Weighted cluster bounds for the mass-imbalanced Hubbard model on the square lattice at n = 1

Spin-½ electrons move on an infinite two-dimensional lattice. The bond vectors, in the lattice basis, are (1,0), (0,1). Each site has four bonds.

  H = Σ_bonds [−t↑ T↑_ij − t↓ T↓_ij] + Σ_sites (U/2) q_i²,

with T↑_ij = c†_i↑ c_j↑ + h.c., T↓_ij = c†_i↓ c_j↓ + h.c. and q_i = n_i − 1. Here t↑ = 1, t↓ = 0.8 and U = 2. There is n = 1 electron per site, with any magnetization, and e is the ground-state energy per site. How well do clusters of 2 to 8 sites bound e from below?

Bounds are rounded outwards (lower ones down, upper ones up), and levels are rounded down unless marked “about”. Unless stated otherwise, gaps and percentages come from the printed numbers.

Single bonds. Sharing each site's terms equally among its bonds writes H as a sum of two-site operators h.
  2 per cell: h = −T↑_12 − 0.8 T↓_12 + 0.25(q_1² + q_2²). With N = 0 to 4 electrons the lowest levels are 0.5, −0.75, 0.25 − 0.05√1321 ≥ −1.5673, −0.75 and 0.5.
A bond holds N = 2 on average, and that level lies on the levels' lower convex hull, so e ≥ 2 × [−1.5673] = −3.1346.

Upper bounds come from trial states. Uncorrelated sites, filled at random so as to minimize just the on-site terms, have energy 0. A Hartree–Fock state in a doubled cell (local spins up to 0.21, hardly any net spin) gives e ≤ −0.9832. Separate strips holding 7/8 of the bonds, in matrix-product states of bond dimension 50, give e ≤ −0.8737. A gap is the distance from a lower bound to −0.9832, relative to the energy 0.9832 gained over the uncorrelated sites.

Anderson's clusters. Averaging a ground state over the lattice's symmetries keeps its energy and gives equivalent terms equal means. So if a cluster operator h has the same total coefficient, for each type of term, as one cell of H − μ Σ q_i, then e = ⟨h⟩, which is at least the lowest level λ of h over all sectors of particle number and Sᶻ. Each bound has its own best μ, and a cluster's means refer to a mixture of the lowest states of h with the right density. The table gives the lower bound on e when each total is shared equally, and when the shares are optimized. Sites are named by position, so 10 is the site at (1,0).
row | sites | shape | bonds | largest sector | equal weights | optimized | gap | seconds
(a) | 00 01 10 | path | 2 | 9 | −2.1585 | −2.0943 | 113% | <0.1
(b) | 00 01 10 11 | 4-ring | 4 | 36 | −1.4751 | −1.4751 | 50% | <0.1
(c) | 00 01 02 11 | star | 3 | 36 | −1.7663 | −1.6378 | 67% | 0.1
(d) | 00 01 02 10 11 | 4-ring, one dangling site | 5 | 100 | −1.6095 | −1.4320 | 46% | 0.4
(e) | 01 10 11 12 21 | star | 4 | 100 | −1.5407 | −1.3682 | 39% | 0.2
(f) | 00 01 02 10 11 12 | two 4-rings | 7 | 400 | −1.5231 | −1.4022 | 43% | 0.8
(g) | 01 02 10 11 12 21 | 4-ring, two dangling sites | 6 | 400 | −1.5233 | −1.3682 | 39% | 2
(h) | 00 01 02 10 11 12 21 | two 4-rings, one dangling site | 8 | 1225 | −1.5103 | −1.3612 | 38% | 4
(i) | 00 01 02 10 11 12 20 21 | three 4-rings | 10 | 4900 | −1.3953 | −1.2845 | 31% | 21
(j) | 01 02 10 11 12 13 21 22 | two 4-rings, two dangling sites | 9 | 4900 | −1.5559 | −1.3488 | 37% | 11
With equal weights (d), (e), (f), (g), (h) and (j) each lose to some smaller cluster. Optimized, (e) with 5 sites beats every equal-weight row. At equal size, optimized (e) beats (d) and (g) beats (f) despite having fewer bonds.

Number the sites as listed, from 1. Row (a) has bonds 12 13. Its optimized weights, at μ = 0, round to
  h = −1.6(T↓_12 + T↓_13)/2 − 2(T↑_12 + T↑_13)/2 + q_1².
With 0, 1, 2, … electrons the lowest levels are about 1.00, −1.00, −2.094, −2.094, −2.094, −1.00, 1.00. The proved minimum gives e ≥ −2.0943.

Row (d) has bonds 12 14 23 25 45. Its optimized weights, at μ = 0, round to
  h = −0.82(T↓_12 + T↓_25)/2 − 0.7(T↓_14 + T↓_45)/2 − 0.08 T↓_23 − 1.02(T↑_12 + T↑_25)/2 − 0.89(T↑_14 + T↑_45)/2 − 0.09 T↑_23 + 0.17(q_1² + q_5²)/2 + 0.54 q_2² − 0.03 q_3² + 0.32 q_4².
The levels are about 1.00, −0.25, −1.16, −1.38, −1.431, −1.432, −1.431, −1.38, −1.16, −0.25, 1.00. The proved minimum gives e ≥ −1.4321. A separate certificate, not shown, has less rounded coefficients, and its own minimum over all particle numbers gives −1.4320.

Row (e) has bonds 13 23 34 35. Its optimized weights, at μ = 0, round to
  h = −1.6(T↓_13 + T↓_23 + T↓_34 + T↓_35)/4 − 2(T↑_13 + T↑_23 + T↑_34 + T↑_35)/4 + q_3².
The levels are about 1.00, −0.62, −1.368, −1.368, −1.368, −1.368, −1.368, −1.368, −1.368, −0.62, 1.00. The proved minimum gives e ≥ −1.3682.

Row (h) has bonds 12 14 23 25 36 45 56 57. In its certificate, at μ = 0, h is the sum over rows of the coefficient times the average of the operators.
operators | equal share | mean at equal shares (uncertified) | optimized coefficient, rounded
T↑_ij, total −2:
  T↑_12, T↑_23 | 1/4 | 0.58 | −0.26
  T↑_14, T↑_36 | 1/4 | 0.63 | −0.23
  T↑_25 | 1/8 | 0.16 | −0.5
  T↑_45, T↑_56 | 1/4 | 0.44 | −0.75
  T↑_57 | 1/8 | 0.73 | −0.26
T↓_ij, total −1.6:
  T↓_12, T↓_23 | 1/4 | 0.58 | −0.23
  T↓_14, T↓_36 | 1/4 | 0.63 | −0.21
  T↓_25 | 1/8 | 0.16 | −0.4
  T↓_45, T↓_56 | 1/4 | 0.44 | −0.58
  T↓_57 | 1/8 | 0.73 | −0.18
q_i², total 1:
  q_1², q_3² | 2/7 | 0.40 | 0.15
  q_2² | 1/7 | 0.38 | 0.13
  q_4², q_6² | 2/7 | 0.37 | 0.12
  q_5² | 1/7 | 0.42 | 0.59
  q_7² | 1/7 | 0.33 | 0.01
The levels are about 1.00, −0.16, −0.83, −1.01, −1.15, −1.27, −1.348, −1.361, −1.348, −1.27, −1.15, −1.01, −0.83, −0.16, 1.00. The proved minimum gives e ≥ −1.3613. A separate certificate with less rounded coefficients gives −1.3612. Equal weights let ⟨T↓_57⟩ exceed ⟨T↓_25⟩ by 0.57, and the optimum brings both to about 0.49.

Reweighting (h) gains 0.1491, or 28% of its gap at equal weights. By the unrounded bounds of separate runs, reweighting only T↑_ij gives 46% of that gain, only T↓_ij gives 37%, only q_i² gives 6% and only q_i gives under 1%. Reweighting all but T↑_ij gives 49%, all but T↓_ij gives 59%, all but q_i² gives 76% and all but q_i gives over 99%.

The gap 0.3780 of (h) splits among the terms of H by the difference of their uncertified means:
term | coefficient per site | mean in the bound | in the best trial state | part of the gap
T↑_ij | −2 | 0.4853 | 0.3884 | 0.194
T↓_ij | −1.6 | 0.4850 | 0.3845 | 0.161
q_i² | 1 | 0.3855 | 0.4086 | 0.023

Result: −1.2845 ≤ e ≤ −0.9832, a gap of 31%. The lower bound comes from row (i), by a separate certificate that is not shown.